Building the Kantorovich potential of three electrons on 8 sites of a honeycomb lattice

A finite lattice model has three electrons, at most one per site. Along two unit vectors at 60°, the sites are A (1,0), B (3,0), C (4,0), D (1,1), E (2,1), F (0,2), G (2,2), H (1,3):

  A   B C
   D E
  F   G
     H

The Coulomb pair energy 120/r is rounded to w = 120, 69, 60, 45, 40, 35 at squared distances r² = 1, 3, 4, 7, 9, 12. The mean occupations are ρ = A 0.3, B 0.4, C 0.2, D 0.5, E 0.55, F 0.3, G 0.45, H 0.3. A plan is a mixture of configurations (lists of occupied sites) with these means, and V is the least mean repulsion of any plan. No quantum state with these occupations has less.

The pair energies are
   B   C   D   E   F   G   H
A 60  40 120  69  69  45  40
B    120  69 120  45  69  45
C         45  69  35  60  40
D            120 120  69  60
E                 69 120  69
F                     60  69
G                        120

Given any potential u on the sites, call a configuration's repulsion minus its sum of u its net energy. If c is the lowest of the 56 net energies, averaging gives V ≥ c + Σ u_i ρ_i. Start from the Hartree potential Σ_{j≠i} w_ij ρ_j, rounded: u = A 183, B 201, C 170, D 224, E 238, F 191, G 208, H 181. The lowest is BDH, with c = 174 − 201 − 224 − 181 = −432, so V ≥ −432 + 617.4 = 185.4.

If every lowest configuration has at most k electrons in a set S, but ρ(S) > k, raising u on S by δ gains δ(ρ(S) − k), until a fuller configuration ties. Each step scans many sets for an S with a large gain. It lists the configurations that are lowest, then one that ties with them soonest and its present net energy.
1. S = AEG has ρ = 1.3 but gets none from BDH. AEH has 2 there, at 178 − 183 − 238 − 181 = −424, so δ = 8/2 = 4. Now u = (187, 201, 170, 224, 242, 191, 212, 181), c = −432, V ≥ 190.6.
2. S = DEFGH has ρ = 2.1 but gets 2 from AEH, BDH, CDG. EFH has 3 there, at 207 − 242 − 191 − 181 = −407, so δ = 25. Now u = (187, 201, 170, 249, 267, 216, 237, 206), c = −482, V ≥ 193.1.
3. S = ADF has ρ = 1.1 but gets 1 from AEH, BDH, CDG, EFH. AFG has 2 there, at 174 − 187 − 216 − 237 = −466, so δ = 16. Now u = (203, 201, 170, 265, 267, 232, 237, 206), c = −498, V ≥ 194.7.
4. S = BEG has ρ = 1.4 but gets 1 from AEH, AFG, BDH, CDG, EFH. BDG has 2 there, at 207 − 201 − 265 − 237 = −496, so δ = 2. Now u = (203, 203, 170, 265, 269, 232, 239, 206), c = −500, V ≥ 195.5.
5. S = ABCDEF has ρ = 2.25 but gets 2 from AEH, AFG, BDG, BDH, BFG, CDG, EFH. CEF has 3 there, at 173 − 170 − 269 − 232 = −498, so δ = 2. Now u = (205, 205, 172, 267, 271, 234, 239, 206), c = −504, V ≥ 196.
6. S = DE has ρ = 1.05 but gets at most 1 from AEH, AFG, BDG, BDH, BFG, CDG, CEF, EFH. DEH has 2 there, at 249 − 267 − 271 − 206 = −495, so δ = 9. Now u = (205, 205, 172, 276, 280, 234, 239, 206), c = −513, V ≥ 196.45.
7. S = ADF has ρ = 1.1 but gets 1 from AEH, BDG, BDH, CDG, CEF, DEH, EFH. AEF has 2 there, at 207 − 205 − 280 − 234 = −512, so δ = 1. Now u = (206, 205, 172, 277, 280, 235, 239, 206), c = −514, V ≥ 196.55.

The lowest configurations can now be mixed into ρ, and such a plan attains the bound:
probability | configuration | repulsion | sum of u
0.4 | BDG | 69 + 69 + 69 = 207 | 721
0.2 | AEH | 69 + 40 + 69 = 178 | 692
0.15 | CEF | 69 + 35 + 69 = 173 | 687
0.1 | AEF | 69 + 69 + 69 = 207 | 721
0.05 | CDG | 45 + 60 + 69 = 174 | 688
0.05 | DEH | 120 + 60 + 69 = 249 | 763
0.05 | EFH | 69 + 69 + 69 = 207 | 721
Hence V = 0.4·207 + 0.2·178 + 0.15·173 + 0.1·207 + 0.05·174 + 0.05·249 + 0.05·207 = 196.55, which is 111.84 below the mean field, Σ_{i<j} w_ij ρ_i ρ_j ≈ 308.39. Relative to that 111.84, the gap was 10% initially, 3.1% after step 2, 0.94% after step 4 and 0.089% after step 6.